14 free fermions in a floor plan of eleven rectangles

· · A B
C D E ·
F G H I
J K · ·

The lettered columns are 2, 2, 1 and 1 wide, and the rows, from the top, 3, 1, 1 and 2 high. Spinless fermions fill the lowest 14 levels λₙ of the continuum −∇² in their union, which has hard walls. Bound each level and the total energy. Which particle numbers close a shell?

Bounds, including those on the gaps between levels, are rounded outwards (lower ones down, upper ones up). Gaps and percentages come from the printed bounds.

With area 25, the Li–Yau bound on the sum is 2π×14²/25 ≥ 49.26. Cutting the region into rectangles, and freeing each side that isn't entirely wall, lowers every level. A rectangle's levels are π² times the sum of (half-waves/length)² along x and y:

piece | size | hard on | levels/π²
AB | 2×3 | left, right, top | (1/2)² + (1/6)² = 5/18; (1/2)² + (1/2)² = 1/2; (1/2)² + (5/6)² = 17/18; too high: 1 + (1/6)² = 37/36
CDFGJK | 4×4 | left, bottom, top | (1/8)² + (1/4)² = 5/64; (3/8)² + (1/4)² = 13/64; (1/8)² + (1/2)² = 17/64; (3/8)² + (1/2)² = 25/64; (5/8)² + (1/4)² = 29/64; (1/8)² + (3/4)² = 37/64; (5/8)² + (1/2)² = 41/64; (3/8)² + (3/4)² = 45/64; (7/8)² + (1/4)² = 53/64; too high: (5/8)² + (3/4)² = 61/64
EH | 1×2 | bottom | 0 + (1/4)² = 1/16; 0 + (3/4)² = 9/16; too high: 1 + (1/4)² = 17/16
I | 1×1 | right, bottom, top | too high: (1/2)² + 1 = 5/4

Hard partitions raise every level:

piece | size | levels/π²
AB | 2×3 | (1/2)² + (1/3)² = 13/36; (1/2)² + (2/3)² = 25/36; 1 + (1/3)² = 10/9; too high: (1/2)² + 1 = 5/4
CDFGJK | 4×4 | (1/4)² + (1/4)² = 1/8; (1/4)² + (1/2)² = 5/16; (1/2)² + (1/4)² = 5/16; (1/2)² + (1/2)² = 1/2; (1/4)² + (3/4)² = 5/8; (3/4)² + (1/4)² = 5/8; (1/2)² + (3/4)² = 13/16; (3/4)² + (1/2)² = 13/16; (1/4)² + 1 = 17/16; 1 + (1/4)² = 17/16; (3/4)² + (3/4)² = 9/8; too high: (1/2)² + 1 = 5/4
E | 1×1 | too high: 1 + 1 = 2
HI | 2×1 | too high: (1/2)² + 1 = 5/4

Crouzeix–Raviart levels μₙ on triangles of diameter at most h give 1/λₙ ≤ 1/μₙ + (0.1893h)² (Liu). This proves λ₁₇ ≥ 11.5, which lets the Lehmann–Goerisch method turn 16 piecewise polynomial Ritz functions into lower bounds. Level by level, there are four lower bounds and two upper ones:

n | ≥ cut | ≥ enclosing 6×7 box | ≥ Liu | ≥ Lehmann | ≤ Ritz | ≤ partitioned
1 | 0.61 | 0.47 | 1.17 | 1.17797 | 1.17798 | 1.24
2 | 0.77 | 1.07 | 2.64 | 2.66937 | 2.66939 | 3.09
3 | 2.00 | 1.29 | 3.06 | 3.07852 | 3.07853 | 3.09
4 | 2.62 | 1.90 | 3.45 | 3.48972 | 3.48974 | 3.57
5 | 2.74 | 2.08 | 4.13 | 4.18017 | 4.18019 | 4.94
6 | 3.85 | 2.66 | 5.26 | 5.32155 | 5.32157 | 6.17
7 | 4.47 | 2.90 | 6.03 | 6.11053 | 6.11055 | 6.17
8 | 4.93 | 3.27 | 6.27 | 6.37528 | 6.37538 | 6.86
9 | 5.55 | 3.49 | 6.60 | 6.69355 | 6.69364 | 8.02
10 | 5.70 | 4.28 | 7.76 | 7.88383 | 7.88396 | 8.02
11 | 6.32 | 4.31 | 8.09 | 8.22099 | 8.22117 | 10.49
12 | 6.93 | 4.58 | 9.32 | 9.57110 | 9.57209 | 10.49
13 | 8.17 | 5.19 | 10.11 | 10.33451 | 10.33544 | 10.97
14 | 9.32 | 5.30 | 10.27 | 10.50275 | 10.50434 | 11.11

Below, bracketing sums the cut and partitioned columns, and the finer Liu row and the last row sum theirs. The other rows are separate runs. Rows with a polynomial degree use Lehmann–Goerisch and Ritz, on meshes that are plain or graded towards the re-entrant corners. Liu's totals are compared with the last upper bound.

method | size | total ≥ | total ≤ | gap/upper | time
bracketing | 4 and 4 pieces | 63.9 | 94.3 | 32% | –
Liu, h = 0.79 | 358 edges | 69.05 | – | 19% | 60 ms
Liu, h = 0.20 | 6040 edges | 84.16 | – | 1.7% | 0.9 s
degree 2 | 103 functions | no bound, as Ritz value 16 is 12.78 | 90.14 | – | 9 ms
degree 3 | 250 functions | 78.7 | 86.2 | 8.7% | 40 ms
degree 3, graded | 676 functions | 82.0 | 86.0 | 4.7% | 70 ms
degree 5, graded | 3156 functions | 85.6098 | 85.6140 | 0.0049% | 0.3 s

With λ₁₅ ≥ 10.73151, the lower bounds' mean spacing is 0.682. The widest proved gaps follow one particle (at least 1.49, or 2.2 spacings), eleven particles (at least 1.34, or 2.0 spacings) and nine particles (at least 1.19, or 1.7 spacings). Even the narrowest, after 13 particles, is at least 0.16, so all 14 levels are simple.